Effective mass along ∇x from the ground state's density, in a rectangular lattice with plane group pg

In the infinite continuum, H = −∇² + (∇²√ρ)/√ρ has ground state √ρ, where

ρ = 1 + 0.25 C₁ − 0.6 C₂ − 0.4 C₃
C₁ = cos x
C₂ = sin x sin y
C₃ = sin 2y

The coordinates are the phases of the reciprocal basis vectors, in which ∇² = ∂x² + 2∂y². For small k along ∇x the lowest band is φ|k|². Bound φ = m/m*, which is also a mean-field condensate's superfluid fraction at this density.

Bounds are rounded outwards (lower ones down, upper ones up). Percentages come from the printed numbers.

For periodic u, the state √ρ exp(iκ(x + u)) has energy κ²J, where J = ⟨ρ|∇(x + u)|²⟩ is a mean over the cell. The best u is exact to order κ², so φ = min J. Subdividing the cell proves 0.07 ≤ ρ ≤ 1.93, so φ ≥ 0.07. By Cauchy–Schwarz, any conserved current also gives a lower bound. A uniform one gives φ ≥ 1/⟨1/ρ⟩ ≥ 0.66, and straight streamlines (Leggett) the mean of each line's harmonic mean, φ ≥ 0.84. At fixed x, ρ averages to 1 + 0.25 cos x, so the best u(x) gives the harmonic mean of that, φ ≤ 0.969.

Any u has a residual r = ∇·ρ∇(x + u), and correcting it would lower J by exactly ⟨r (−∇·ρ∇)⁻¹ r⟩. Replacing ρ there by its extremes puts the minimum between J − R/0.07 and J − R/1.93, where R = ⟨r (−∇²)⁻¹ r⟩. These nine waves are needed, with −∇²f = tf:

wave | t | mean square
f₁ = sin x | 1 | 1/2
f₂ = cos x sin y | 3 | 1/4
f₃ = sin y | 2 | 1/2
f₄ = cos x cos y | 3 | 1/4
f₅ = sin 2x | 4 | 1/2
f₆ = cos 2x sin y | 6 | 1/4
f₇ = sin x sin 2y | 9 | 1/4
f₈ = sin 2x cos 2y | 12 | 1/4
f₉ = cos x cos 3y | 19 | 1/4

∇x·∇C₁ = −f₁, ∇x·∇C₂ = f₂ and ∇x·∇C₃ = 0. So u = 0 has r = −0.25 f₁ − 0.6 f₂ and R = 0.25²×(1/2)/1 + 0.6²×(1/4)/3 ≈ 0.06125, giving 0.125 ≤ φ ≤ 0.969, which gains nothing from below. Next vary u in f₁ and f₂.

−∇·(C₁∇f₁) = f₅
−∇·(C₂∇f₁) = −f₆
−∇·(C₃∇f₁) = f₇
−∇·(C₁∇f₂) = f₃ + 2 f₆
−∇·(C₂∇f₂) = (1/2) f₅ − (3/2) f₈
−∇·(C₃∇f₂) = −(1/2) f₄ − (7/2) f₉

With coefficients c₁ and c₂, J = 1 + 0.25 c₁ + 0.3 c₂ + 0.5 c₁² + 0.75 c₂². Near its minimum, u = −0.25 f₁ − 0.2 f₂ has J ≈ 0.93875 and
r = 0.05 f₃ + 0.04 f₄ + 0.0025 f₅ + 0.25 f₆ − 0.1 f₇ + 0.18 f₈ + 0.28 f₉.
Then R ≈ 0.00535 (its largest parts being 49% from f₆, 19% from f₉ and 13% from f₈), so 0.862 ≤ φ ≤ 0.936. The best u has the symmetry of ∇x·∇ρ, and all such waves up to a cutoff give:

symmetrized waves in u | J ≤ | φ ≥ | φ ≤ | width/(1 − φ) | time
5 with t ≤ 3 | 0.938 | 0.868 | 0.936 | 99% | 1 ms
11 with t ≤ 9 | 0.935 | 0.901 | 0.934 | 48% | 5 ms
26 with t ≤ 22 | 0.9319 | 0.9266 | 0.9317 | 7.4% | 0.9 ms
59 with t ≤ 51 | 0.9314 | 0.9298 | 0.9314 | 2.3% | 1 ms
130 with t ≤ 114 | 0.93118 | 0.93099 | 0.93117 | 0.26% | 28 ms
286 with t ≤ 257 | 0.931148 | 0.931132 | 0.931147 | 0.022% | 45 ms
415 with t ≤ 369 | 0.9311454 | 0.9311421 | 0.9311453 | 0.0046% | 68 ms

So 1.0739462 ≤ m*/m ≤ 1.0739500. Second order in ρ − 1 gives 1 − 0.06125, which is provably too high, by about 11% of 1 − φ. Along ∇y, φ lies in [0.8174, 0.8177], so that direction is heavier.

Changing the modulation gives:

ρ | second order | certified φ
1 + 0.125 C₁ − 0.3 C₂ − 0.2 C₃ | 0.9847 | [0.9843, 0.9844]
1 − 0.6 C₂ − 0.4 C₃ | 0.9700 | [0.9670, 0.9671]
1 + 0.25 C₁ − 0.4 C₃ | 0.9688 | [0.9679, 0.9680]
1 + 0.25 C₁ − 0.6 C₂ | 0.9388 | [0.9342, 0.9343]